²⁹Si in the d5/2–s1/2–d3/2 shell model with pairing and quadrupole forces, spin 3/2

²⁹Si is modelled as six protons and seven neutrons outside an inert ¹⁶O core, in the finite basis of the orbits 0d5/2, 1s1/2 and 0d3/2 at ε = 0, 0.9 and 5.1 MeV. They interact only through isovector pairing of time-reversed states, with G = 0.5 MeV (so that a J = 0 pair in one orbit gains (j + ½)G), and the force −0.4 MeV·(r₁r₂/b²)² P₂(cos θ₁₂) between distinct nucleons, for oscillator orbitals of length b. Bound E, the lowest of the 10,177 levels with spin I = 3/2.

Bounds are rounded outwards (lower ones down, upper ones up). Gaps come from the printed numbers, and each set of other percentages is rounded to sum to 100%, counting any unlisted rest.

Diagonal elements of the interaction V, in MeV:
d5/2–d5/2, J = 0…5: −2.62, −0.74, −0.11, 0.46, 0.56, −0.40
d5/2–s1/2, J = 2, 3: 0.16, −0.80 (T = 0) and −0.16, 0.80 (T = 1)
d5/2–d3/2, J = 1…4: −0.87, 0.30, 0.43, −0.40 (T = 0) and −0.70, −0.08, 0.80, −0.16 (T = 1)
s1/2–s1/2, J = 0, 1: −0.50, 0
s1/2–d3/2, J = 1, 2: −0.80, −0.16 (T = 0) and 0.80, 0.16 (T = 1)
d3/2–d3/2, J = 0…3: −1.98, −0.20, 0.59, −0.20
Between J = 0 pairs in d5/2, s1/2, d3/2, V ≈ [−2.62, −2.25, −1.57; −2.25, −0.50, −1.84; −1.57, −1.84, −1.98].

Average over all determinants of protons (d5/2)⁶, neutrons (d5/2)⁶ (s1/2)¹. Pair counts times means of the unrounded V, isospin 0 then 1, are 21·(−0.160) + 45·0.124 for d5/2–d5/2 and 3·(−0.400) + 9·0.400 for d5/2–s1/2. With Σε = 0.9, this centroid, taken without regard to spin, is 5.52.

H is the sum over 78 pairs of V + (ε₁ + ε₂)/12, whose lowest eigenvalues, with their (J, T), are at least −5.301 (0, 1), −2.363 (1, 0), −1.745 (3, 0) and −1.604 (2, 1). So E ≥ 78·(−5.301) ≥ −413.48. By Sasaki's bound one pair state holds at most (13 − 1)/2 = 6 pairs, so filling the multiplets gives E ≥ 18·(−5.301) + 18·(−2.363) + 42·(−1.745) ≥ −211.25.

Minimizing ⟨H⟩ over two-body density matrices that obey necessary conditions gives a lower bound. Coupled to good angular momentum, the matrix has 63 entries, with ⟨I²⟩ = 15/4 (which fixes the spin only on average) and ⟨T²⟩ ≥ 3/4. D, Q and G require ⟨O†O⟩ ≥ 0 for O = aa, a†a† and a†a, and T1 and T2 require ⟨O†O + OO†⟩ ≥ 0 for a†a†a† and a†a†a, in blocks labelled by the rank and isospin of O. Where a row's optimum clearly violates a block not yet imposed, one is named.
conditions | blocks, largest size | E ≥ | gap | violated eigenvalue | time
D | 10, 5 | −264.11 | 2536% | G(1, 0): −12 | 30 ms
DQ | 20, 5 | −170.94 | 1625% | G(1, 0): −4.5 | 50 ms
DG | 22, 8 | −28.56 | 233% | Q(2, 1): −0.098 | 80 ms
DQG | 32, 8 | −23.62 | 185% | T1(1/2, 1/2): −0.35 | 80 ms
+T1 | 45, 22 | −14.01 | 91% | T2(1/2, 1/2): −0.10 | 0.2 s
+T2 | 60, 66 | −10.04 | 52% | – | 1 s
From above, diagonalization (74,476 states, 11 s) gives −4.71. So −10.04 ≤ E ≤ −4.71 MeV, with the lower bound from the +T2 row, whose own certificate isn't printed. Gaps to that upper bound are shares of 10.23 MeV, the trial state's gain below the centroid.

In the trial state, the DQG certificate's squares make up its gap of 18.91 MeV (Q 53%, G 47%). Of its 12 G blocks, these matter most. Listed, from unrounded values, are the lowest eigenvalue at the DQ optimum, the MeV lost if the block is dropped, its squares' value in the trial state, and the main transitions in its leading square.
block | eigenvalue | loss | value | transitions
(1, 0) | −4.52 | 7.6 | 1.55 | 40% d3/2→d5/2, 32% d3/2→d3/2, 13% s1/2→s1/2
(1, 1) | −2.06 | 3.4 | 1.50 | 55% d3/2→d5/2, 17% d5/2→d5/2, 13% s1/2→s1/2
(2, 0) | −4.40 | 1.5 | 1.65 | 26% d3/2→s1/2, 22% s1/2→d3/2, 21% s1/2→d5/2
(3, 0) | −4.28 | 0.89 | 1.20 | 42% s1/2→d5/2, 38% d5/2→s1/2, 8% d5/2→d5/2
(2, 1) | −1.13 | 0.37 | 1.01 | 42% d3/2→s1/2, 33% s1/2→d5/2, 12% d3/2→d5/2
(0, 1) | −2.09 | 0.27 | 0.85 | 41% d5/2→d5/2, 39% s1/2→s1/2, 20% d3/2→d3/2
(4, 0) | −1.93 | 0.21 | 0.55 | 86% d3/2→d5/2, 9% d5/2→d3/2, 5% d5/2→d5/2
(5, 0) | −0.77 | 0.12 | 0.47 | 100% d5/2→d5/2

The orbits' occupations (uncertified), and the number of pairs in the fullest J = 0 isotriplet:
optimum | d5/2 | s1/2 | d3/2 | pairs
DQ | 6.95 | 1.98 | 4.07 | 36.43
DQG | 7.10 | 2.20 | 3.71 | 4.30
+T1 | 8.39 | 2.23 | 2.38 | 4.25
+T2 | 8.63 | 2.42 | 1.95 | 3.40
diagonalization | 8.42 | 2.48 | 2.10 | 2.72

With ⟨H⟩ ≤ −4.71 added, the last rung proves that the lowest state has, on average, 6.24 to 10.91 nucleons in d5/2, 0.33 to 3.86 in s1/2 and 0.30 to 4.44 in d3/2. So d5/2 holds at least 1.09 fewer than the 12 of simple filling.